A ladder of bounds on the lowest ¹Σ⁺, ³Σ⁺ and ³Π levels of HeH₅⁵⁺ (line, R = 2 bohr)

Two electrons move in the continuum around fixed nuclei: H(1), He, H(2), H(3), H(4) and H(5) lie on a line in that order, with spacing R, where R = 2. In atomic units Ĥ = h₁ + h₂ + 1/r₁₂, with h = −∇²/2 − 1/r_H(1) − 2/r_He − 1/r_H(2) − 1/r_H(3) − 1/r_H(4) − 1/r_H(5). Energies omit the nuclear repulsion, 3·1/2 + 2·2/2 + 3·1/4 + 2/4 + 2·1/6 + 2/6 + 1/8 + 2/8 + 1/10 ≈ 5.892. The point group is C∞v, of whose rotations about the z axis only multiples of 45° are used to sort the states. In each of the sectors ¹Σ⁺ (totally symmetric), ³Σ⁺ and ³Π (transforming like x), the levels are E₀ ≤ E₁ ≤ …, with each multiplet counted once. Enclose E₀.

Bounds are rounded outwards (lower ones and ρ down, upper ones up). Percentage gaps come from the printed numbers.

The simplest bound unites the centres. With the hydrogen-like g_A = −∇²/2 − 7/r_A, h = (1/7)g_H(1) + (2/7)g_He + (1/7)g_H(2) + (1/7)g_H(3) + (1/7)g_H(4) + (1/7)g_H(5), so dropping the repulsion and filling each g's shells gives at least −49 for singlets (1s²) and −30.625 for triplets (1s 2s). The states of h below −1.02 are counted by the eigenvalues above 1 of its Birman–Schwinger kernel. Expanding that in 1710 Sturmians, with a bound on the rest, shows that eigenvalue number 26 is at most 0.995, so there are only 25: 11×σ + 5×π + 2×δ. Gaussian orbitals |i⟩ approximate those, and 2×π + 5×σ more allow for correlation. Bounds on their residuals prove h ≥ Σ eᵢ|i⟩⟨i| − 1.02(1 − P), where P projects on all 34. These are the main ones used below, with their radius about the centre of charge, their mean inverse distance from each kind of centre (which shows where they sit) and their e:

orbital | √⟨r²⟩ | ⟨1/r_H(1)⟩ | ⟨1/r_He⟩ | ⟨1/r_H(2)⟩ | ⟨1/r_H(3)⟩ | ⟨1/r_H(4)⟩ | ⟨1/r_H(5)⟩ | e
1σ | 2.67 | 0.50 | 1.99 | 0.52 | 0.25 | 0.17 | 0.13 | −3.567
2σ | 1.71 | 0.25 | 0.45 | 0.98 | 0.72 | 0.34 | 0.20 | −2.569
3σ | 2.93 | 0.24 | 0.33 | 0.53 | 0.68 | 0.72 | 0.33 | −2.281
4σ | 4.16 | 0.85 | 0.52 | 0.32 | 0.30 | 0.36 | 0.24 | −2.046
5σ | 3.8 | 0.37 | 0.39 | 0.42 | 0.57 | 0.53 | 0.46 | −1.913
1π | 2.9 | 0.34 | 0.58 | 0.48 | 0.29 | 0.19 | 0.14 | −1.840
2π | 3.0 | 0.25 | 0.34 | 0.39 | 0.44 | 0.32 | 0.21 | −1.572
3π | 3.9 | 0.25 | 0.29 | 0.33 | 0.33 | 0.36 | 0.26 | −1.350
4π | 4.7 | 0.28 | 0.32 | 0.29 | 0.25 | 0.25 | 0.21 | −1.157

¹Σ⁺ has 16·17/2 (σ⊗σ) + 7·8/2 (π⊗π) + 2·3/2 (δ⊗δ) = 167 configurations. ³Σ⁺ has 16·15/2 (σ⊗σ) + 7·6/2 (π⊗π) + 2·1/2 (δ⊗δ) = 142 configurations. ³Π has 16·7 (σ⊗π) + 7·2 (π⊗δ) = 126 configurations. Without repulsion a configuration has its bare energy, the sum of its e. A state with an electron outside P is only known to lie above −3.567 − 1.02 = −4.587, a ceiling on every bound from these orbitals. Bazley's projection restores part of the repulsion: by Cauchy–Schwarz, 1/r₁₂ is at least the operator that is (Q r₁₂ Q)⁻¹ on a set Q of configurations and 0 elsewhere, so that replacement lowers every level.

Alone in Q, a configuration is lifted by 1/⟨r₁₂⟩, which is less than its true ⟨1/r₁₂⟩, while the others stay at their bare energies. The lowest few are:

sector | configuration | bare | ⟨r₁₂⟩ | bare + 1/⟨r₁₂⟩ | ⟨1/r₁₂⟩
¹Σ⁺ | (1σ)² | −3.567 − 3.567 = −7.134 | 1.109 | −6.23 | 1.24
¹Σ⁺ | 1σ 2σ | −3.567 − 2.569 = −6.136 | 2.874 | −5.79 | 0.469
¹Σ⁺ | 1σ 3σ | −3.567 − 2.281 = −5.848 | 4.337 | −5.62 | 0.345
¹Σ⁺ | 1σ 4σ | −3.567 − 2.046 = −5.613 | 3.152 | −5.30 | 0.512
³Σ⁺ | 1σ 2σ | −3.567 − 2.569 = −6.136 | 2.998 | −5.80 | 0.396
³Σ⁺ | 1σ 3σ | −3.567 − 2.281 = −5.848 | 4.411 | −5.62 | 0.301
³Σ⁺ | 1σ 4σ | −3.567 − 2.046 = −5.613 | 3.250 | −5.31 | 0.424
³Σ⁺ | 1σ 5σ | −3.567 − 1.913 = −5.480 | 4.639 | −5.26 | 0.304
³Π | 1σ 1π | −3.567 − 1.840 = −5.407 | 2.343 | −4.98 | 0.511
³Π | 1σ 2π | −3.567 − 1.572 = −5.139 | 3.912 | −4.88 | 0.319
³Π | 1σ 3π | −3.567 − 1.350 = −4.917 | 4.635 | −4.70 | 0.287
³Π | 1σ 4π | −3.567 − 1.157 = −4.724 | 4.516 | −4.50 | 0.300

With Q made of all configurations of the lowest orbitals (63 s in all), each sector's first two levels are bounded as follows:

orbitals | size of Q in ¹Σ⁺ | E₀ ≥ | E₁ ≥ | size of Q in ³Σ⁺ | E₀ ≥ | E₁ ≥ | size of Q in ³Π | E₀ ≥ | E₁ ≥
1 | 1 | −6.233 | −6.136 | 0 | −6.136 | −5.848 | 0 | −5.407 | −5.139
2 | 3 | −6.230 | −5.848 | 1 | −5.848 | −5.803 | 0 | −5.407 | −5.139
3 | 6 | −6.228 | −5.785 | 3 | −5.807 | −5.613 | 0 | −5.407 | −5.139
4 | 10 | −6.219 | −5.784 | 6 | −5.805 | −5.570 | 0 | −5.407 | −5.139
7 | 16 | −6.205 | −5.783 | 10 | −5.804 | −5.565 | 5 | −5.139 | −4.978
11 | 31 | −6.197 | −5.782 | 22 | −5.803 | −5.563 | 14 | −4.994 | −4.917
17 | 52 | −6.192 | −5.780 | 39 | −5.802 | −5.561 | 30 | −4.992 | −4.846
25 | 84 | −6.184 | −5.780 | 66 | −5.802 | −5.560 | 65 | −4.987 | −4.841
29 | 115 | −6.176 | −5.778 | 94 | −5.801 | −5.559 | 90 | −4.986 | −4.837
34 | 167 | −6.135 | −5.775 | 142 | −5.800 | −5.557 | 126 | −4.981 | −4.833

For a normalized ψ of K symmetrized correlated Gaussians, λ = ⟨Ĥ⟩ is an upper bound and r = (Ĥ − λ)ψ is the residual. If λ < ρ ≤ E₁, then (Ĥ − E₀)(Ĥ − ρ) ≥ 0, which gives Temple's E₀ ≥ λ − ‖r‖²/(ρ − λ). Even with half its kinetic energy, h is certified to stay above −7.5. So with T the electrons' kinetic energy and any s > 0, Ĥ + c ≥ (T + s)/2 for c = 15 + s/2. Dividing the product by Ĥ + c discounts the residual's short wavelengths, and gives the weighted bound E₀ ≥ λ − μ(ρ + c)/(ρ − λ) for a certified μ ≥ 2⟨r|(T + s)⁻¹|r⟩. Both norms are rounded up far enough to cover the rounding of λ.

¹Σ⁺ has ρ = −5.775, s = 5 and c = 17.5:

K | λ | ‖r‖² | μ | Temple's bound | weighted bound | seconds
4 | −5.977 | 4.74 | 0.0877 | −29.5 | −11.068 | 0.2
8 | −6.019 | 3.83 | 0.0450 | −21.8 | −8.182 | 0.5
16 | −6.039 | 2.11 | 0.0149 | −14.04 | −6.701 | 1
32 | −6.046 | 1.29 | 0.00348 | −10.81 | −6.197 | 2.2
64 | −6.0479 | 0.623 | 0.000625 | −8.34 | −6.0748 | 6.3
128 | −6.04819 | 0.269 | 8.10×10⁻⁵ | −7.033 | −6.05167 | 19
256 | −6.048223 | 0.0985 | 8.19×10⁻⁶ | −6.409 | −6.048575 | 72

In the last row ρ − λ = 0.273223, so the weighted bound subtracts 8.19×10⁻⁶·11.725/0.273223 ≤ 0.000352.

³Σ⁺ has ρ = −5.557, s = 5 and c = 17.5:

K | λ | ‖r‖² | μ | Temple's bound | weighted bound | seconds
4 | −5.653 | 4.97 | 0.152 | −57.5 | −24.563 | 0.2
8 | −5.730 | 3.16 | 0.0610 | −24.0 | −9.942 | 0.4
16 | −5.764 | 2.29 | 0.0233 | −16.9 | −7.109 | 0.9
32 | −5.776 | 1.36 | 0.00712 | −11.99 | −6.165 | 2.0
64 | −5.7799 | 0.664 | 0.00146 | −8.76 | −5.8582 | 5.5
128 | −5.7806 | 0.313 | 0.000234 | −7.19 | −5.7931 | 17
256 | −5.78072 | 0.133 | 2.43×10⁻⁵ | −6.376 | −5.78202 | 62

In the last row ρ − λ = 0.22372, so the weighted bound subtracts 2.43×10⁻⁵·11.943/0.22372 ≤ 0.00130.

³Π has ρ = −4.833, s = 5 and c = 17.5 (its Gaussians also reach ³Φ, which Bazley's bound puts above −4.587):

K | λ | ‖r‖² | μ | Temple's bound | weighted bound | seconds
4 | −4.892 | 3.18 | 0.0520 | −58.8 | −16.057 | 0.3
8 | −4.929 | 2.12 | 0.0319 | −27.1 | −9.139 | 0.7
16 | −4.953 | 1.67 | 0.0113 | −18.9 | −6.146 | 1.6
32 | −4.959 | 0.877 | 0.00337 | −11.92 | −5.298 | 3.6
64 | −4.9610 | 0.574 | 0.000770 | −9.45 | −5.0372 | 11
128 | −4.9614 | 0.232 | 0.000159 | −6.77 | −4.9771 | 34
256 | −4.96147 | 0.103 | 3.23×10⁻⁵ | −5.764 | −4.96466 | 130

In the last row ρ − λ = 0.12847, so the weighted bound subtracts 3.23×10⁻⁵·12.667/0.12847 ≤ 0.00319.

Here are the lower bounds together. In brackets is each one's gap to the best upper bound, relative to the ionization energy (the ion's ground energy, from a separate trial function, less this level's upper bound: −3.552 + 6.048 = 2.496 for ¹Σ⁺, −3.552 + 5.780 = 2.228 for ³Σ⁺, −3.552 + 4.961 = 1.409 for ³Π).

method | ¹Σ⁺ | ³Σ⁺ | ³Π
united centres | −49 (1721%) | −30.625 (1115%) | −30.625 (1821%)
bare | −7.134 (44%) | −6.136 (16%) | −5.407 (32%)
Bazley, one configuration | −6.233 (7.4%) | −5.848 (3.0%) | −5.139 (13%)
Bazley, 34 orbitals | −6.135 (3.5%) | −5.800 (0.87%) | −4.981 (1.4%)
Temple | −6.409 (14%) | −6.376 (27%) | −5.764 (57%)
weighted | −6.048575 (0.014%) | −5.78202 (0.058%) | −4.96466 (0.23%)
E₀ ∈ | [−6.048575, −6.048223] | [−5.78202, −5.78072] | [−4.96466, −4.96147]

³Σ⁺ − ¹Σ⁺ is in [0.266203, 0.267855], and the first row whose bound on ³Σ⁺ proves that order is "Bazley, one configuration". ³Π − ¹Σ⁺ is in [1.083563, 1.087105], and the first row whose bound on ³Π proves that order is "bare". Adding at least 5.891 for the centres puts ¹Σ⁺ above −0.158, at least 2.689 above separated ground-state He + H⁺ + H⁺ + H⁺ + H⁺ + H⁺ (at most −(2 − 5/16)² ≤ −2.847, by a screened 1s² trial function). Adding at least 5.891 for the centres puts ³Σ⁺ above 0.108, at least 2.608 above separated ground-state He⁺ + H + H⁺ + H⁺ + H⁺ + H⁺ (−2 − 1/2 = −2.5). The lowest triplet is ³Σ⁺, as the same methods give ³Π ≥ −4.96466 and at least −4.587 in every other sector. The last trial functions have these means, which are not bounds (Σ runs over the electrons, and equivalent centres are averaged):

state | kinetic energy | r₁₂ | 1/r₁₂ | Σ1/r_H(1) | Σ1/r_He | Σ1/r_H(2) | Σ1/r_H(3) | Σ1/r_H(4) | Σ1/r_H(5)
¹Σ⁺ | 2.817 | 1.60 | 0.864 | 0.957 | 3.203 | 1.182 | 0.567 | 0.356 | 0.261
³Σ⁺ | 2.637 | 4.04 | 0.286 | 0.690 | 2.283 | 1.170 | 1.171 | 0.717 | 0.392
³Π | 2.466 | 3.61 | 0.334 | 0.728 | 2.314 | 0.970 | 0.666 | 0.453 | 0.315